Intermediate Hamiltonians for a well behind a barrier in two dimensions

In the continuum in two dimensions, H = −∇² + V(r) (ħ = 1, mass ½), with V(r) = 10(r − 3)e^(−r). Bound the lowest level E with |m| = 1 and with |m| = 2, by splitting off a solvable Coulomb Hamiltonian H₀ and projecting the rest on N functions. Errors, in brackets, are relative to the binding energy.

Bounds are rounded outwards (lower ones down, upper ones up), and the Sturmians' κ and Z in the safe direction. Errors come from the printed numbers.

Write H = H₀ + W with W > 0. By Cauchy–Schwarz, W ≥ Σ|i⟩(B⁻¹)ᵢⱼ⟨j| for any N functions, where Bᵢⱼ = ⟨i|1/W|j⟩. Bazley takes H₀'s lowest eigenstates, so the levels are bounded below by those of an N×N matrix, but capped at the first level of H₀ that is left out. Ritz's upper bound uses ⟨i|W|j⟩ in place of B⁻¹. Integrals and eigenvalues are enclosed in interval arithmetic, and errors are measured from the middle of a validated node count's interval. The tables give that matrix's lowest eigenvalue, the cap, and the resulting bounds.

For |m| = 1, −5.3515171 < E < −5.3515170. The base potential −8.4/r leaves W = 8.4/r + 10(r − 3)e^(−r). H₀'s levels begin −7.84, −2.8224 and −1.44, and its first two reduced radial functions are r^(3/2) e^(−14r/5) and (1 − 28r/25)r^(3/2) e^(−42r/25). In the first, ⟨1/W⟩ ≈ 0.866061, whose inverse 1.15465 replaces ⟨W⟩ ≈ 3.27235. For N = 2, with normalized functions, B ≈ [[0.866061, 0.0429967], [0.0429967, 0.396644]] and B⁻¹ ≈ [[1.16090, −0.125843], [−0.125843, 2.53479]].
N | matrix's lowest | cap | lower | Ritz
1 | −6.685 | −2.8224 | −6.69 (25%) | −4.56 (15%)
2 | −6.682 | −1.44 | −6.69 (25%) | −4.67 (13%)
3 | −6.682 | −196/225 | −6.69 (25%) | −4.71 (12%)
4 | −6.682 | −1764/3025 | −6.69 (25%) | −4.73 (12%)
6 | −6.681 | −0.3136 | −6.69 (25%) | −4.74 (11%)

The deeper base −34/r, tuned for N = 6, has the levels −1156/9, −46.24 and −1156/49. In its lowest state, ⟨1/W⟩ ≈ 0.00603203, whose inverse 165.782 replaces ⟨W⟩ ≈ 233.069. For N = 2, with normalized functions, B ≈ [[0.00603203, −0.00252368], [−0.00252368, 0.0199998]] and B⁻¹ ≈ [[175.022, 22.0852], [22.0852, 52.7873]].
N | matrix's lowest | cap | lower | Ritz
1 | 37.34 | −46.24 | −46.3 (765%) | 105 (2060%)
2 | −3.243 | −1156/49 | −23.6 (341%) | −1.41 (74%)
3 | −5.3646 | −1156/81 | −14.28 (167%) | −5.319 (0.61%)
4 | −5.3717 | −1156/121 | −9.56 (79%) | −5.331 (0.38%)
6 | −5.3719 | −1156/225 | −5.372 (0.38%) | −5.332 (0.36%)
The cap sets the lower bound on E at N = 1, 2, 3 and 4.

Bound Coulomb states are not complete, but the Sturmians Sₙ, which are r^(3/2) e^(−κr) times Laguerre polynomials orthonormal in the weight 1/r, are. With a base −Z/r, they make H₀ + κ² diagonal, with entries 2κ(n + 1.5) − Z for n = 0, 1, …. Projecting W on Sₙ/r then proves E ≥ −κ² if that diagonal plus B⁻¹ is positive, and no omitted entry is negative. Any Z ≥ 8 keeps W positive, and Z is taken about as large as the omitted entries allow. The Ritz column uses its own κ, at which −κ² is its result. For N = 1, κ = 2.358 and Z = 11.7 give the entries −4.626 and 0.09, and B⁻¹ ≈ 4.62819 lifts the first to 0.0022. For N = 2, κ = 2.3188 and Z = 16.2 give the entries −9.2436, −4.606 and 0.0316. Then B ≈ [[0.10816253, −0.0015078104], [−0.0015078104, 0.091870281]], and the sum [[0.003862, 0.1518], [0.1518, 6.281]] has determinant 0.0012.
N | κ | Z | lower | Sturmian Ritz | time
1 | 2.358 | 11.7 | −5.57 (4.1%) | −5.12 (4.3%) | 80 ms
2 | 2.3188 | 16.2 | −5.377 (0.48%) | −5.12 (4.3%) | 0.2 s
3 | 2.3144 | 20 | −5.3565 (0.093%) | −5.294 (1.1%) | 0.3 s
4 | 2.31346 | 25 | −5.35210 (0.011%) | −5.3467 (0.090%) | 0.4 s
6 | 2.313354 | 34 | −5.351607 (0.0017%) | −5.35075 (0.014%) | 0.7 s
From below, three Sturmians beat the best result with six bound states.

For |m| = 2, −0.7500 < E < −0.7499. With the base −8.4/r, H₀'s levels begin −2.8224, −1.44 and −196/225, and its first two reduced radial functions are r^(5/2) e^(−42r/25) and (1 − 12r/25)r^(5/2) e^(−6r/5). In the first, ⟨1/W⟩ ≈ 0.547178, whose inverse 1.82756 replaces ⟨W⟩ ≈ 2.24335. For N = 2, with normalized functions, B ≈ [[0.547178, 0.0983146], [0.0983146, 0.535222]] and B⁻¹ ≈ [[1.88994, −0.347161], [−0.347161, 1.93215]].
N | matrix's lowest | cap | lower | Ritz
1 | −0.9948 | −1.44 | −1.440 (92%) | −0.579 (23%)
2 | −1.0126 | −196/225 | −1.013 (35%) | −0.626 (17%)
3 | −1.0106 | −1764/3025 | −1.011 (35%) | −0.647 (14%)
4 | −1.0077 | −1764/4225 | −1.008 (34%) | −0.656 (13%)
6 | −1.0039 | −1764/7225 | −1.004 (34%) | −0.665 (11%)
The cap sets the lower bound on E at N = 1.

The deeper base −10/r, tuned for N = 6, has the levels −4, −100/49 and −100/81. In its lowest state, ⟨1/W⟩ ≈ 0.314676, whose inverse 3.17787 replaces ⟨W⟩ = 3.281408. For N = 2, with normalized functions, B ≈ [[0.3146764, 0.009718687], [0.009718687, 0.3534243]] and B⁻¹ ≈ [[3.18057, −0.0874613], [−0.0874613, 2.83187]].
N | matrix's lowest | cap | lower | Ritz
1 | −0.8221 | −100/49 | −2.05 (173%) | −0.718 (4.3%)
2 | −0.8242 | −100/81 | −1.235 (65%) | −0.720 (4.0%)
3 | −0.8247 | −100/121 | −0.827 (10%) | −0.723 (3.6%)
4 | −0.8247 | −100/169 | −0.825 (10%) | −0.724 (3.5%)
6 | −0.8246 | −100/289 | −0.825 (10%) | −0.725 (3.3%)
The cap sets the lower bound on E at N = 1, 2 and 3.

With Sturmians, the entries are 2κ(n + 2.5) − Z. For N = 1, κ = 1.2 and Z = 8.4 give the entries −2.4 and 0, and B⁻¹ ≈ 2.69306 lifts the first to 0.29. For N = 2, κ = 1.001 and Z = 9 give the entries −3.995, −1.993 and 0.009. Then B ≈ [[0.2024918, 0.1100490], [0.1100490, 0.2476986]], and the sum [[2.51548, −2.89251], [−2.89251, 3.32927]] has determinant 0.0081.
N | κ | Z | lower | Sturmian Ritz | time
1 | 1.2 | 8.4 | −1.440 (92%) | none found | 90 ms
2 | 1.001 | 9 | −1.003 (34%) | none found | 0.2 s
3 | 0.922 | 10.1 | −0.851 (13%) | none found | 0.3 s
4 | 0.89 | 11.5 | −0.793 (5.7%) | none found | 0.4 s
6 | 0.874 | 14.8 | −0.764 (1.9%) | −0.722 (3.7%) | 0.8 s
From below, four Sturmians beat the best result with six bound states.